Es⁴³⁺ with a weaker or stronger exclusion principle

The einsteinium ion Es⁴³⁺ has 56 electrons and a fixed nucleus, with H = Σᵢ(−½∇ᵢ² − 99/rᵢ) + W (continuum, nonrelativistic, atomic units), where W sums 1/rᵢⱼ over 1540 pairs. Suppose that the electrons were fermions with g spin states: g = 2 is the real case, and g = 56 has the same lowest energy as bosons. Bound the lowest energy E(g) for g = 1, 2, 6, 8, 12 and 56.

Bounds on energies and on their ratios are rounded outwards (lower ones down, upper ones up). Gaps and percentages come from the printed numbers.

Without W, shell n holds gn² particles at −4900.5/n²:

g | shell populations | Σ 1/(2n²) | E(g) ≥
1 | 1, 4, 9, 16, 25, 1 | 181/72 | −24639
2 | 2, 8, 18, 28 | 31/8 | −37979
6 | 6, 24, 26 | 67/9 | −72963
8 | 8, 32, 16 | 80/9 | −87120
12 | 12, 44 | 23/2 | −112712
56 | 56 | 28 | −274428

Smearing the 56 electrons to Gaussians of width s lowers their repulsion, and their difference from a screening charge (charges q shaped like exp(−r²/a²)) has a positive Coulomb energy. Dropping that square gives Onsager's inequality W ≥ Σᵢu(rᵢ) − D, with u(r) = maxₛ[Σq erf(r/√(a² + s²))/r − 1/(√(2π)s)] and D = ΣΣqq′/√(π(a² + a′²)). That leaves independent electrons, whose lowest levels we add up. This holds for every g, with g(2l + 1) places in each level of −½∇² − 99/r + u.

For g = 1, (q, a) = (1.8, 0.024), (6.1, 0.068), (15.6, 0.17), (32.4, 0.4) gives D ≤ 4859.16 and, per electron, the lower bounds 1s −4571.04, 2s −944.45, 2p³ −933.91, 3s −323.42, 3p³ −316.97, 3d⁵ −304.26, 4s −137.97, 4p³ −134.18, 4d⁵ −126.77, 4f⁷ −116.20, 5s −70.68, 5p³ −68.56, 5d⁵ −64.45, 5f⁷ −58.65, 5g⁹ −51.41, 6s −42.92, so E(1) ≥ −14615.38 − 4859.16 ≥ −19475. Hartree–Fock for 1s 2s 2p³ 3s 3p³ 3d⁵ 4s 4p³ 4d⁵ 4f⁷ 5s 5p³ 5d⁵ 5f⁷ 5g⁹ 6s gives E(1) ≤ −19285.

For g = 2, (q, a) = (1.6, 0.014), (5.6, 0.041), (15.7, 0.1), (33.1, 0.26) gives D ≤ 7603.67 (the unrounded sum of self-energies near 72.9, 305, 983, 1681 and cross terms near 233, 281, 230, 918, 795, 2105) and, per electron, the lower bounds 1s² −4395.50, 2s² −831.57, 2p⁶ −810.68, 3s² −262.34, 3p⁶ −251.62, 3d¹⁰ −231.04, 4s² −110.47, 4p⁶ −105.30, 4d¹⁰ −95.56, 4f¹⁰ −82.35, so E(2) ≥ −22294.86 − 7603.67 ≥ −29899. Hartree–Fock for [Kr] 4d¹⁰ 4f¹⁰ gives E(2) ≤ −29498.

For g = 6, (q, a) = (2.5, 0.0091), (4, 0.02), (18.8, 0.048), (30.2, 0.15) gives D ≤ 14722.71 and, per electron, the lower bounds 1s⁶ −3965.64, 2s⁶ −636.08, 2p¹⁸ −586.43, 3s⁶ −193.85, 3p¹⁸ −177.07, 3d² −149.43, so E(6) ≥ −42815.28 − 14722.71 ≥ −57538. Hartree–Fock for 1s⁶ 2s⁶ 2p¹⁸ 3s⁶ 3p¹⁸ 3d² gives E(6) ≤ −56504.

For g = 8, (q, a) = (3.5, 0.009), (5, 0.02), (27.3, 0.053), (20, 0.16) gives D ≤ 18121.84 and, per electron, the lower bounds 1s⁸ −3802.47, 2s⁸ −573.29, 2p²⁴ −514.01, 3s⁸ −180.49, 3p⁸ −162.68, so E(8) ≥ −50087.68 − 18121.84 ≥ −68210. Hartree–Fock for 1s⁸ 2s⁸ 2p²⁴ 3s⁸ 3p⁸ gives E(8) ≤ −66894.

For g = 12, (q, a) = (3.5, 0.0077), (7.2, 0.016), (25.3, 0.05), (19.9, 0.083) gives D ≤ 25148.18 and, per electron, the lower bounds 1s¹² −3531.17, 2s¹² −473.00, 2p³² −402.00, so E(12) ≥ −60914.04 − 25148.18 ≥ −86063. Hartree–Fock for 1s¹² 2s¹² 2p³² gives E(12) ≤ −84194.

For g = 56, (q, a) = (1.2, 0.004), (12.1, 0.0085), (29.6, 0.016), (13.1, 0.03) gives D ≤ 76815.24 (the unrounded sum of self-energies near 144, 6872, 21846, 2282 and cross terms near 1744, 2430, 586, 22306, 5736, 12869) and, per electron, the lower bounds 1s⁵⁶ −2104.65, so E(56) ≥ −117860.40 − 76815.24 ≥ −194676. Hartree–Fock for 1s⁵⁶ gives E(56) ≤ −188608. By hand, 56 copies of exp(−ζr) with ζ = 99 − 5 × 55/16 = 81.8125 give −56ζ²/2 ≤ −187411.

Each gap, split by evaluating the steps in the determinant, against its exchange and self-interaction energy X (uncertified):

g | gap | gap/upper bound's size | smearing loss | dropped square | the rest | X | gap/X
1 | 190 | 0.99% | 70 | 118 | 2 | 335 | 0.57
2 | 401 | 1.4% | 176 | 222 | 3 | 421 | 0.95
6 | 1034 | 1.8% | 461 | 567 | 6 | 592 | 1.7
8 | 1316 | 2.0% | 578 | 729 | 9 | 661 | 2.0
12 | 1869 | 2.2% | 807 | 1049 | 13 | 788 | 2.4
56 | 6068 | 3.2% | 2391 | 3635 | 42 | 1387 | 4.4

Thomas–Fermi theory would make E proportional to g^(2/3), which ratios of the bounds can test.

g | (g/2)^(2/3) | E(g)/E(2), certified | that scaling is
1 | 0.630 | 0.645 to 0.661 | too small
6 | 2.080 | 1.889 to 1.951 | too large
8 | 2.520 | 2.237 to 2.313 | too large
12 | 3.302 | 2.815 to 2.918 | too large
56 | 9.221 | 6.308 to 6.600 | too large

So the exclusion principle costs Es⁴³⁺ between 158709 and 165178 hartree.